Ground-state conditions on ⟨ZZ⟩ for the transverse-field Ising ferromagnet on a partly bond-decorated star lattice, J = (−1, −1), h = 2

Spins 1/2 with Pauli matrices X, Y, Z sit on the infinite star lattice with an extra site on each bond of one kind. Its 2D cell has twelve sites (A1 to A6, B1 to B6), and A6(0,1) is A6 shifted by (0,1) cells. Each cell's 15 bonds form two symmetry classes:
class 1, J₁ = −1: A1–B1, A1–B2, A2–B3, A2–B6, A3–B2, A3–B4, A4–B1, A4–B4, A5–B3, A5–B5, A6–B5, A6–B6 (making hexagons)
class 2, J₂ = −1: A1–A2, A3–A6(0,1), A4–A5(−1,1) (original bonds, making dimers)
H = Σ J ZᵢZⱼ − h Σ Xᵢ counts each bond once, with h = 2. Bound z₁, the mean of ⟨ZZ⟩ over the class-1 bonds, from both sides, for every periodic state that has the least energy per site, e.

Bounds and ranges are rounded outwards (lower ends down, upper ends up). Widths and percentages come from the printed numbers.

Let z₁, z₂ be the means of ⟨ZZ⟩ over each class and x(A), x(B) those of ⟨X⟩ over each letter's sites. Then e = −z₁ − 0.25 z₂ − x(A) − x(B). A ground state is stationary, ⟨[H, O]⟩ = 0 for any local O. It is also stable, ⟨P†[H, P]⟩ ≥ 0, as no local operator P can lower its energy (Bratteli–Kishimoto–Robinson). Both conditions are linear in the state, so they survive averaging over symmetries.

Call A1 site 0 and its neighbours B1, B2, A2 sites 1 to 3. Then
  [H, Z₀]/2i = 2Y₀
  [H, Y₀]/2i = −2Z₀ + X₀Z₁ + X₀Z₂ + X₀Z₃
For P = aZ₀ + ibY₀, stability reads a²(2x(A)) + 2ab(2) + b²(2x(A) + 2z₁ + z₂) ≥ 0 for all real a and b. So x(A) > 0 and, since |⟨ZZ⟩| ≤ 1, the determinant gives 2x(A)² + 3x(A) ≥ 2. That alone proves x(A) ≥ 0.500.
Stationarity of Y₀Z₁, with equivalent strings merged, is
  x(A) + 2⟨Y₀Y₁⟩ − 2z₁ + ⟨X₀Z₁Z₂⟩ + ⟨X₀Z₁Z₃⟩ = 0.

Any state bounds e from above. These repeat a unit along the given cell vectors, perhaps with commuting or disjoint gates on top, so that interval arithmetic can evaluate them on the infinite lattice.
optimized unit | repeated by | e ≤
twelve unentangled spins | (1,0) (0,1) | −2.0583
twelve spins with 15 commuting gates exp(−iθSᶻSᶻ), one a bond, in local axes | (1,0) (0,1) | −2.1443
two 12-site clusters | (1,0) (1,−2) | −2.1401
one 12-site cluster joined by two 4-site gates | (1,0) (0,1) | −2.1612

The matrix ⟨P†Q⟩ over any list of operators is positive semidefinite in every state. A ground state averaged over symmetries keeps its energy, so entries can be equated under translations and 12 point operations, and many vanish or coincide by spin symmetries and time reversal. Optimizing over the remaining entries, or moments, is a semidefinite program, whose dual certificate is verified in interval arithmetic. Lists are centred on A1 and B1, with 1 included, and reach is the sum of an operator's sites' distances from the centre, in bonds. This positivity uses X, Y, Z to reach 4 (60+51); H's own bond strings to reach 5 (13+12); other Pauli strings on bonds to reach 3 (56+48); products of spins two steps apart to reach 2 (63+45). Stability uses X, Y, Z to reach 4 (60+51); bond strings to reach 1 (27+18). The equations come from those short products O of two listed operators whose commutator needs no new moment. Each row minimizes and maximizes z₁, and also e where no trial energy is assumed.
row | constraints | moments | equations | z₁ | width, of the possible 2 | e | seconds for z₁
1 | positivity, and e at most the unentangled state's | 1146 | 0 | 0.029 to 0.644 | 31% | ≥ −2.1656 | 2
2 | positivity, and e at most the best trial state's | 1146 | 0 | 0.232 to 0.357 | 6.3% | ≥ −2.1656 | 2
3 | positivity and stationarity, with no trial state | 1146 | 89 | −0.690 to 0.690 | 69% | −2.1654 to 2.1654 | 2
4 | row 3, and stability for P on one site | 1146 | 89 | 0.204 to 0.457 | 13% | −2.1654 to −2.0178 | 2
5 | row 3, and stability for sums of one-site operators | 1232 | 127 | 0.255 to 0.377 | 6.1% | −2.1652 to −2.1094 | 4
6 | row 5, with bond strings in those sums | 1456 | 223 | 0.271 to 0.299 | 1.4% | −2.1652 to −2.1610 | 6
7 | row 6 without stationarity | 1456 | 0 | 0.263 to 0.320 | 2.9% | −2.1656 to −2.1598 | 5
8 | row 6, and e at most the best trial state's | 1456 | 223 | 0.271 to 0.299 | 1.4% | ≥ −2.1652 | 6
9 | row 8 with longer lists | 3524 | 365 | 0.274 to 0.289 | 0.75% | ≥ −2.1646 | 44

Row 9 takes X, Y, Z to reach 5 (84+75); H's own bond strings to reach 7 (21+17); other Pauli strings on bonds to reach 5 (104+96); three-spin products to reach 2 (81+27) for positivity. The trial energy alone (row 2) leaves a window of 0.125, stability and stationarity alone (row 6) leave 0.028, and together (row 8) they leave 0.028. With no wavefunction at all, the conditions prove e ≤ −2.1610, which beats the unentangled state but not the best one.

The rows' certificates aren't printed. Row 9 gives the best lower bound on e, and a trial state the best upper one. So −2.1646 ≤ e ≤ −2.1612, which is 0.1029 to 0.1063 below the unentangled state's −2.0583. Quantum Monte Carlo on 768 sites at temperature 1/10 gives an uncertified −2.1634 ± 0.0005.
The result is 0.274 ≤ z₁ ≤ 0.289, from row 9. The unentangled state has 0.365, which is ruled out, and the best trial state has 0.269, which is ruled out. Row 8 also bounds other symmetry-averaged means:
mean | proved range
z₂ | 0.269 to 0.308
x(A) | 0.874 to 0.897
x(B) | 0.913 to 0.928
ZZ on A1–A3 (2 steps apart) | 0.114 to 0.175
ZZ on A1–B3 (2 steps apart) | 0.099 to 0.151
ZZ on A1–B4 (3 steps apart) | 0.080 to 0.130

At other fields, row 6 needs no trial state to give:
h | z₁ | e | width of e's range, relative to its lower end
0.5 | 0.496 to 0.955 | −1.3024 to −0.8614 | 34%
1 | 0.467 to 0.817 | −1.4643 to −1.2733 | 13%
1.5 | 0.365 to 0.570 | −1.7515 to −1.7083 | 2.5%
2.5 | 0.210 to 0.214 | −2.6287 to −2.6280 | 0.027%
3 | 0.172 to 0.174 | −3.1061 to −3.1059 | 0.0064%
4 | 0.127 to 0.128 | −4.0789 to −4.0788 | 0.0025%